Effective mass along ∇x from the ground state's density, in a tetragonal lattice with space group P4₂/mmc

In the infinite continuum, H = −∇² + (∇²√ρ)/√ρ has ground state √ρ, where

ρ = 1 + 0.15 C₁ − 0.3 C₂
C₁ = cos x + cos y
C₂ = cos x cos z − cos y cos z

The coordinates are the phases of the reciprocal basis vectors, in which ∇² = ∂x² + ∂y² + 0.75∂z². For small k along ∇x the lowest band is φ|k|². Bound φ = m/m*, which is also a mean-field condensate's superfluid fraction at this density.

Bounds are rounded outwards (lower ones down, upper ones up). Percentages come from the printed numbers.

For periodic u, the state √ρ exp(iκ(x + u)) has energy κ²J, where J = ⟨ρ|∇(x + u)|²⟩ is a mean over the cell. The best u is exact to order κ², so φ = min J. Subdividing the cell proves 0.39 ≤ ρ ≤ 1.61, so φ ≥ 0.39. By Cauchy–Schwarz, any conserved current also gives a lower bound. A uniform one gives φ ≥ 1/⟨1/ρ⟩ ≥ 0.92, and straight streamlines (Leggett) the mean of each line's harmonic mean, φ ≥ 0.96. At fixed x, ρ averages to 1 + 0.15 cos x, so the best u(x) gives the harmonic mean of that, φ ≤ 0.989.

Any u has a residual r = ∇·ρ∇(x + u), and correcting it would lower J by exactly ⟨r (−∇·ρ∇)⁻¹ r⟩. Replacing ρ there by its extremes puts the minimum between J − R/0.39 and J − R/1.61, where R = ⟨r (−∇²)⁻¹ r⟩. These eight waves are needed, with −∇²f = tf:

wave | t | mean square
f₁ = sin x | 1 | 1/2
f₂ = sin x cos z | 1.75 | 1/4
f₃ = sin x cos y | 2 | 1/4
f₄ = sin x cos y cos z | 2.75 | 1/8
f₅ = sin 2x | 4 | 1/2
f₆ = sin 2x cos z | 4.75 | 1/4
f₇ = sin x cos y cos 2z | 5 | 1/8
f₈ = sin 2x cos 2z | 7 | 1/4

∇x·∇C₁ = −f₁ and ∇x·∇C₂ = −f₂. So u = 0 has r = −0.15 f₁ + 0.3 f₂ and R = 0.15²×(1/2)/1 + 0.3²×(1/4)/1.75 ≈ 0.02411, giving 0.938 ≤ φ ≤ 0.986, which gains nothing from below. Next vary u in f₁ and f₂.

−∇·(C₁∇f₁) = f₃ + f₅
−∇·(C₂∇f₁) = −f₄ + f₆
−∇·(C₁∇f₂) = (7/4) f₄ + (11/8) f₆
−∇·(C₂∇f₂) = −(1/2) f₃ + (1/2) f₅ − (5/4) f₇ + (7/8) f₈

With coefficients c₁ and c₂, J = 1 + 0.15 c₁ − 0.15 c₂ + 0.5 c₁² + 0.4375 c₂². Near its minimum, u = −0.15 f₁ + 0.17 f₂ has J ≈ 0.97589 and
r = 0.0025 f₂ − 0.003 f₃ + 0.000375 f₄ + 0.048 f₅ − 0.0800625 f₆ − 0.06375 f₇ + 0.044625 f₈.
Then R ≈ 0.000800 (its largest parts being 42% from f₆, 36% from f₅ and 13% from f₇), so 0.9738 ≤ φ ≤ 0.9754. The best u has the symmetry of ∇x·∇ρ, and all such waves up to a cutoff give:

symmetrized waves in u | J ≤ | φ ≥ | φ ≤ | width/(1 − φ) | time
2 with t ≤ 1.75 | 0.9759 | 0.9738 | 0.9754 | 6.4% | 1 ms
6 with t ≤ 4 | 0.9756 | 0.9742 | 0.9753 | 4.4% | 0.7 ms
14 with t ≤ 7.75 | 0.975049 | 0.974953 | 0.975026 | 0.29% | 1 ms
35 with t ≤ 13 | 0.9750091 | 0.9750022 | 0.9750075 | 0.021% | 1 ms
79 with t ≤ 23.75 | 0.97500607 | 0.97500578 | 0.97500600 | 0.00088% | 2 ms

So 1.02563471 ≤ m*/m ≤ 1.02563495. Second order in ρ − 1 gives 1 − 0.02411, which is provably too high, by about 3.5% of 1 − φ. Along ∇z, φ lies in [0.9799, 0.9800], so that direction is lighter.

Changing the modulation gives:

ρ | second order | certified φ
1 + 0.075 C₁ − 0.15 C₂ | 0.9940 | [0.9939, 0.9940]
1 − 0.3 C₂ | 0.9871 | [0.9867, 0.9868]
1 + 0.15 C₁ | 0.9888 | [0.9886, 0.9887]